Two-electron density-matrix bounds for triplet BP at 3.5 Å, (6e, 7o)

The bond is stretched from 1.74 to 3.5 Å. H is the Coulomb Hamiltonian of 6 electrons in the 7 natural orbitals of a ³A₂ CASSCF/def2-SVP solution, with 7 inner orbitals (5 a₁, 1 b₁, 1 b₂) kept full. This finite model is defined by its integrals in double precision, and its lower bounds say nothing about the continuum.

Orbitals (C2v labels; main atomic weights):
1 (a₁): B 2sσ
2 (a₁): σ; P 3p 53%, B 2p 46%
3 (b₁), 4 (b₂): P 3pπ
5 (a₁): σ*; B 2p 53%, P 3p 46%
6 (b₁), 7 (b₂): B 2pπ

The determinant Φ with occupations |2211000⟩ and unpaired spins up lies at −365.0046 hartree. E is H's lowest triplet eigenvalue, in millihartree (mEh) from there, and −E will be called the correlation energy. How closely does each positivity condition bound E, and what does it forbid?

Energy bounds are rounded outwards (lower ones down, upper ones up). The gaps and percentages that follow come from the printed numbers, and are rounded down where marked ≥.

⟨H⟩ is linear in the one- and two-electron density matrices (the moments), so its minimum under conditions that every state obeys is a lower bound, here certified in interval arithmetic. The minimizing moments are called the optimum. With annihilators a, occupations n = a†a and their total N, ⟨B†B⟩ ≥ 0 for any linear combination B of monomials aa (D), a†a† (Q) or a†a (G). For aaa (T1) or a†aa (T2), the three-electron terms cancel in ⟨B†B + BB†⟩ ≥ 0. With S_z = S = 1, the sum rules are ⟨X(N↑ − 4)⟩ = ⟨X(N↓ − 2)⟩ = ⟨XS₊⟩ = 0 for X = 1 or a†a. They fix 6 ↑↑, 8 ↑↓ and 1 ↓↓ electron pairs, and 3, 15 and 10 hole pairs. The 503 distinct moments fill blocks of these sizes.
operators | A₁ | A₂ | B₁ | B₂
D, Q, ΔS_z = 0 | 17 | 8 | 12 | 12
D, Q, ΔS_z = ±1 | 5 | 4 | 6 | 6
G, ΔS_z = 0 | 34 | 16 | 24 | 24
G, ΔS_z = ±1 | 17 | 8 | 12 | 12
T1, ΔS_z = ±1/2 | 39 | 36 | 36 | 36
T1, ΔS_z = ±3/2 | 7 | 12 | 8 | 8
T2, ΔS_z = ±1/2 | 138 | 108 | 122 | 122
T2, ΔS_z = ±3/2 | 39 | 36 | 36 | 36

H couples Φ by V = 35 mEh to a function with occupations |2111100⟩ that lies Δ = 104 above it, so those two alone reach about Δ/2 − √(V² + Δ²/4) = −11. Full CI (148 ³A₂ functions) gives a state Ψ with the leading weights |2211000⟩ 0.558, |2111100⟩ 0.203, |2011200⟩ 0.180, |0211020⟩ 0.016, |0211002⟩ 0.016, |0111120⟩ 0.0060 and occupations 1.885, 1.400, 1.000, 1.000, 0.599, 0.058, 0.058. With such a weight, Φ may lie well above the Hartree–Fock determinant, which would make relative gaps look smaller. Another triplet lies only about 22 mEh higher, so an optimum may resemble a mixture of states more than Ψ. Ψ proves E ≤ −128.663 and is numerically exact, so a lower bound's gap to that is its own slack. Among cheaper upper bounds, CISD (47 functions) gives −113.5, CISDT (107 functions) gives −120.3 and CISDTQ (144 functions) gives −128.658, with excitations counted by orbital occupations.

In the ladder, Pauli caps each spin orbital at one electron. An eigenvalue is the least value of a condition's mean square over B with coefficients of norm 1, and the last column has those below −10⁻⁵ of the next two conditions, at each optimum.
conditions | E ≥ | gap | gap over −E | seconds | eigenvalues
D | −1779 | 1650.337 | 1283% | 0.3 | Q −2.0, G −4.5
D+Pauli | −1591 | 1462.337 | 1137% | 0.3 | Q −1.0, G −2.7
DQ | −963 | 834.337 | 648% | 0.5 | G −1.3, T1 −0.44
DG | −149.7 | 21.037 | 16% | 0.6 | Q −0.058, T1 −0.068
DQG | −139.83 | 11.167 | 8.7% | 0.7 | T1 −0.028, T2 −0.060
DQG+T1 | −135.51 | 6.847 | 5.3% | 1.4 | T2 −0.033
DQG+T2 | −129.122 | 0.459 | 0.36% | 6.2 | T1 −0.0019
DQG+T1+T2 | −129.020 | 0.357 | 0.28% | 6.9 | –

D alone lets orbital 1 [B 2sσ] hold 2.91 electrons, and Pauli closes 11% of the D gap.

The D+Pauli optimum violates Q, for example on orbital 1 [B 2sσ]. For B = a†₁↑a†₁↓, B†B = (1−n₁↑)(1−n₁↓) = 1 − n₁↑ − n₁↓ + n₁↑n₁↓ has the mean 0.056 in Ψ, but −0.918 in that optimum. In all, Q closes 43% of the D+Pauli gap. Imposing this inequality alone gives E ≥ −1437, or 25% of the gain from Q.

The DQ optimum violates G, for example on orbitals 4 [P 3pπ] and 7 [B 2pπ]. For B = a†₄↑a₇↓, B†B = (1−n₄↑)n₇↓ = n₇↓ − n₄↑n₇↓ has the mean 0.002 in Ψ, but −0.928 in that optimum. In all, G closes 99% of the DQ gap. Imposing this inequality alone gives E ≥ −961, or 0.2% of the gain from G. All of G on these 2 orbitals gives E ≥ −960, or 0.4% of that gain.

The DG optimum violates Q, for example on orbitals 2 [σ] and 5 [σ*]. For B = a†₂↑a†₅↑, B†B = (1−n₂↑)(1−n₅↑) = 1 − n₂↑ − n₅↑ + n₂↑n₅↑ has the mean 0.001 in Ψ, but −0.011 in that optimum. In all, Q closes 47% of the DG gap. Imposing this inequality alone gains next to nothing. All of Q on these 2 orbitals gives E ≥ −149.5, or 2.0% of the gain from Q.

The DQG optimum violates T1, for example on orbitals 1 [B 2sσ], 2 [σ] and 5 [σ*]. Take B₁ = a₅↓a₅↑a₁↓ and B₂ = a₅↑a₂↓a₁↓ (braces are anticommutators).
rounded mean of | Ψ | DQG
{B₁†, B₁} = n₁↓n₅↑n₅↓ + (1−n₁↓)(1−n₅↑)(1−n₅↓) = 1 − n₁↓ − n₅↑ − n₅↓ + n₁↓n₅↑ + n₁↓n₅↓ + n₅↑n₅↓ | 0.214 | 0.169
{B₂†, B₂} = n₁↓n₂↓n₅↑ + (1−n₁↓)(1−n₂↓)(1−n₅↑) | 0.053 | 0.035
{B₁†, B₂} = −[n₁↓n₅↑ − (1−n₁↓)(1−n₅↑)]a†₅↓a₂↓ = (1 − n₁↓ − n₅↑)a†₅↓a₂↓ | 0.085 | 0.092
In the last column the cross term's size exceeds the Cauchy–Schwarz limit √(0.169×0.035) = 0.077. For B = B₁ − 2B₂, ⟨B†B + BB†⟩ = 0.169 + 4×0.035 − 4×0.092 = −0.059, against 0.086 in Ψ. In all, T1 closes 39% of the DQG gap. Imposing this 2×2 block alone gives E ≥ −139.79, or 0.9% of the gain from T1. All of T1 on these 3 orbitals gives E ≥ −139.52, or 7.2% of that gain.

The DQG optimum violates T2, for example on orbitals 1 [B 2sσ], 2 [σ] and 5 [σ*]. Take B₁ = n₁↑a₅↑, B₂ = n₁↓a₅↑ and B₃ = a†₁↓a₂↓a₁↑.
rounded mean of | Ψ | DQG
{B₁†, B₁} = n₁↑n₅↑ + n₁↑(1−n₅↑) = n₁↑ | 0.943 | 0.902
{B₂†, B₂} = n₁↓n₅↑ + n₁↓(1−n₅↑) | 0.942 | 0.899
{B₃†, B₃} = n₁↑(1−n₁↓)n₂↓ + (1−n₁↑)n₁↓(1−n₂↓) | 0.002 | −0.004
{B₁†, B₂} = n₁↑n₁↓n₅↑ + n₁↑n₁↓(1−n₅↑) = n₁↑n₁↓ | 0.941 | 0.896
{B₁†, B₃} = −a†₁↓a₂↓a₁↑a†₁↑a†₅↑a₁↑ = a†₁↓a†₅↑a₂↓a₁↑ | 0.000 | −0.022
{B₂†, B₃} = −a†₁↓a†₅↑a₁↓a†₁↓a₂↓a₁↑ = −a†₁↓a†₅↑a₂↓a₁↑ | 0.000 | 0.022
The last column's −0.004 for B₃ is already impossible, and the cross terms make it worse. For B = B₁ − B₂ + B₃, ⟨B†B + BB†⟩ = 0.902 + 0.899 − 0.004 − 2×0.896 − 2×0.022 − 2×0.022 = −0.083, against 0.005 in Ψ. In all, T2 closes 96% of the DQG gap. Imposing this 3×3 block alone gives E ≥ −139.17, or 6.2% of the gain from T2. All of T2 on these 3 orbitals gives E ≥ −136.85, or 28% of that gain.

The DQG+T1 optimum violates T2, for example on orbitals 1 [B 2sσ], 2 [σ] and 5 [σ*]. Take B₁ = n₁↑a₂↓, B₂ = n₁↓a₂↓ and B₃ = a†₁↑a₅↑a₁↓.
rounded mean of | Ψ | DQG+T1
{B₁†, B₁} = n₁↑n₂↓ + n₁↑(1−n₂↓) = n₁↑ | 0.943 | 0.909
{B₂†, B₂} = n₁↓n₂↓ + n₁↓(1−n₂↓) | 0.942 | 0.906
{B₃†, B₃} = (1−n₁↑)n₁↓n₅↑ + n₁↑(1−n₁↓)(1−n₅↑) | 0.001 | 0.002
{B₁†, B₂} = n₁↑n₁↓n₂↓ + n₁↑n₁↓(1−n₂↓) = n₁↑n₁↓ | 0.941 | 0.904
{B₁†, B₃} = −a†₁↑a†₂↓a₁↑a†₁↑a₅↑a₁↓ = −a†₁↑a†₂↓a₅↑a₁↓ | 0.000 | 0.016
{B₂†, B₃} = −a†₁↑a₅↑a₁↓a†₁↓a†₂↓a₁↓ = a†₁↑a†₂↓a₅↑a₁↓ | 0.000 | −0.016
For B = B₁ − B₂ − B₃, the last column gives ⟨B†B + BB†⟩ = 0.909 + 0.906 + 0.002 − 2×0.904 − 2×0.016 − 2×0.016 = −0.055, against 0.004 in Ψ. In all, T2 closes 95% of the DQG+T1 gap. Imposing this 3×3 block alone gives E ≥ −134.65, or 13% of the gain from T2. All of T2 on these 3 orbitals gives E ≥ −132.43, or 47% of that gain.

The optima's moments, here and above, are uncertified. In this selection, n with no arrow counts both spins, and S is an orbital's spin.
rounded mean of | Ψ | DQG+T1+T2 | DQG+T1 | DQG | DQ
n₁ | 1.885 | 1.874 | 1.815 | 1.802 | 1.002
n₂ | 1.400 | 1.345 | 1.293 | 1.336 | 0.815
n₃, n₄ | 1.000 | 1.002 | 1.010 | 1.004 | 1.000
n₅ | 0.599 | 0.582 | 0.552 | 0.543 | 0.559
n₆, n₇ | 0.058 | 0.098 | 0.160 | 0.156 | 0.812
a†₅↑a†₅↓a₂↓a₂↑ | −0.336 | −0.309 | −0.279 | −0.300 | −0.073
a†₆↑a†₆↓a₁↓a₁↑ | −0.162 | −0.157 | −0.178 | −0.192 | 0.003
a†₇↑a†₇↓a₆↓a₆↑ | 0.029 | 0.028 | 0.037 | 0.043 | 0.002
S₃·S₄ | 0.250 | 0.249 | 0.244 | 0.248 | 0.079
S₃·S₅ | −0.054 | −0.044 | −0.025 | −0.029 | −0.001

So −129.020 ≤ E ≤ −128.663. CISD provably holds at least 113.5/139.83 ≥ 81.1% of the correlation energy by DQG, and 113.5/129.020 ≥ 87.9% by DQG+T1+T2.